Closed-form bounds for a 15-site piece of the square lattice in the Hubbard model

The sites, with one orbital each, lie on a square grid:

 1   2
 3   4   5   6
     7       8   9
    10  11  12  13
        14  15

The 18 nearest-neighbour bonds are 1–2, 3–4–5–6, 8–9, 10–11–12–13, 14–15, 1–3, 2–4, 4–7, 6–8, 7–10, 8–12, 9–13, 11–14 and 12–15. The Hamiltonian is H = −t Σ hᵢⱼ + U Σ nᵢ↑nᵢ↓, where hᵢⱼ = Σσ (c†ᵢσ cⱼσ + h.c.) hops along a bond. Here t = 1 and U = 2, so energies are in units of t.

We bracket E₀, the lowest energy of this finite lattice model with 15 electrons, from the bond graph and its spectrum. Working figures are rounded, while bounds come from interval arithmetic.

Bounds are rounded outwards (lower ones down, upper ones up), and working figures to the nearest. Gaps and percentages come from the printed bounds, and a percentage after “at least” is rounded down.

The graph is bipartite, with the eight sites 2, 3, 5, 7, 8, 11, 13 and 15 on one sublattice and seven on the other, so by Lieb's theorem the ground state has spin 1/2. Its adjacency matrix A has three zero eigenvalues, and the others are ±x, where y = x² solves y⁶ − 18y⁵ + 118y⁴ − 348y³ + 469y² − 258y + 36 = 0. So x = 2.60668, 2.32574, 1.73205, 1.26133, 1 and 0.45302. Dropping the repulsion gives E₀ ≥ −2Σx ≥ −18.758.

At half filling the repulsion equals Σ(nᵢ − 1)². Give each site all of its repulsion and half of each hop. Its d neighbours act as one orbital with hopping √d/2, so that star's lowest energy is 0.5 − √(0.25 + d). With 11 of degree 2, two of degree 3 and two of degree 4, E₀ ≥ −11×1.0000 − 2×1.3028 − 2×1.5616 = −16.7288.

Langer and Mattis's bound splits H − 7.5 by spin, into two copies of Tσ + 0.5Σsᵢ(nᵢσ − ½), where Tσ is one spin's hopping and sᵢ = 2nᵢ,−σ − 1 = ±1 is conserved. With s the diagonal matrix of those signs, each is at least −½tr√(A² + 0.25 − 0.5(As + sA)). Changing sign on one sublattice reverses only the last term, so by concavity it can be dropped:
E₀ ≥ 7.5 − tr√(A² + 0.25) ≈ 7.5 − 2(2.6542 + 2.3789 + 1.8028 + 1.3568 + 1.1180 + 0.6747) − 3×0.5 = −13.9708, and the certified bound is E₀ ≥ −13.971.

Counting closed walks avoids the eigenvalues. From tr A² = 36, Jensen's inequality gives E₀ ≥ 7.5 − 15√(12/5 + 0.25) ≥ −16.919. The graph has 18 bonds, 29 two-bond paths, 44 three-bond paths, 10 three-armed stars, three 4-cycles and eight tailed 4-cycles, so tr A⁴ = 2×18 + 4×29 + 8×3 = 176 and tr A⁶ = 2×18 + 12×29 + 6×44 + 12×10 + 48×3 + 12×8 = 1008. The Gauss rule with these moments of y = x² has nodes at the roots of 84y² − 549y + 332, 0.6743 and 5.8614, with weights 10.0097 and 4.9903. It can only overestimate √(y + 0.25), whose fourth derivative is negative, so E₀ ≥ −14.461, which recovers 83% of the 2.948 that Jensen lost.

For upper bounds, let the two spins fill the negative levels of −A with opposite staggered potentials ±Δ. At Δ = 0.5, with ω = √(x² + Δ²), each eigenvalue ±x contributes −x²/ω to the hopping energy and Δ/ω to the total staggered moment.

x | eigenvalues | ω | x²/ω | Δ/ω
2.60668 | 2 | 2.65420 | 2.56001 | 0.18838
2.32574 | 2 | 2.37888 | 2.27379 | 0.21018
1.73205 | 2 | 1.80277 | 1.66410 | 0.27735
1.26133 | 2 | 1.35682 | 1.17256 | 0.36851
1.00000 | 2 | 1.11803 | 0.89443 | 0.44722
0.45302 | 2 | 0.67471 | 0.30417 | 0.74106
0.00000 | 3 | 0.50000 | 0.00000 | 1.00000

The hopping energy is −17.73812, and the moment per site is m = 0.497693. Each site's double occupancy is (1 − mᵢ²)/4, and uneven moments only lower the total, so this spin-density wave's repulsion is at most 7.5(1 − m²) ≈ 5.64226, and E₀ ≤ −12.095. A self-consistent unrestricted determinant reaches −12.153, with |n↑ − n↓| = 0.65 (2, 3), 0.57 (9, 14), 0.54 (13, 15), 0.48 (1), 0.47 (12), 0.43 (8, 11), 0.42 (5, 7), 0.35 (6, 10) and 0.30 (4) on the sites in brackets.

A product of singlets puts the two-electron ground state on 1–3, 4–5, 6–8, 7–10, 9–13, 11–14 and 12–15 (1 − √5 = −1.2361 each), and leaves one electron on site 2. The other 11 bonds average to zero, so E₀ ≤ −8.652.

With the unrestricted determinant, −13.971 ≤ E₀ ≤ −12.153, a gap of 15% of that state's binding energy from separate sites. A matrix-product state of bond dimension 200 reaches −12.865, so at least 39% of that gap is on the upper side. Redoing the closed-form constructions at other U gives:

U | E₀ ≥ | ≤ spin-density wave | ≤ product of singlets | gap to the best of these
0.5 | −17.342 | −16.973 | −12.358 | 2.2%
1 | −16.084 | −15.233 | −10.930 | 5.6%
4 | −10.891 | −7.858 | −5.798 | 39%
8 | −7.300 | −4.334 | −3.304 | 68%
16 | −4.207 | −2.228 | −1.723 | 89%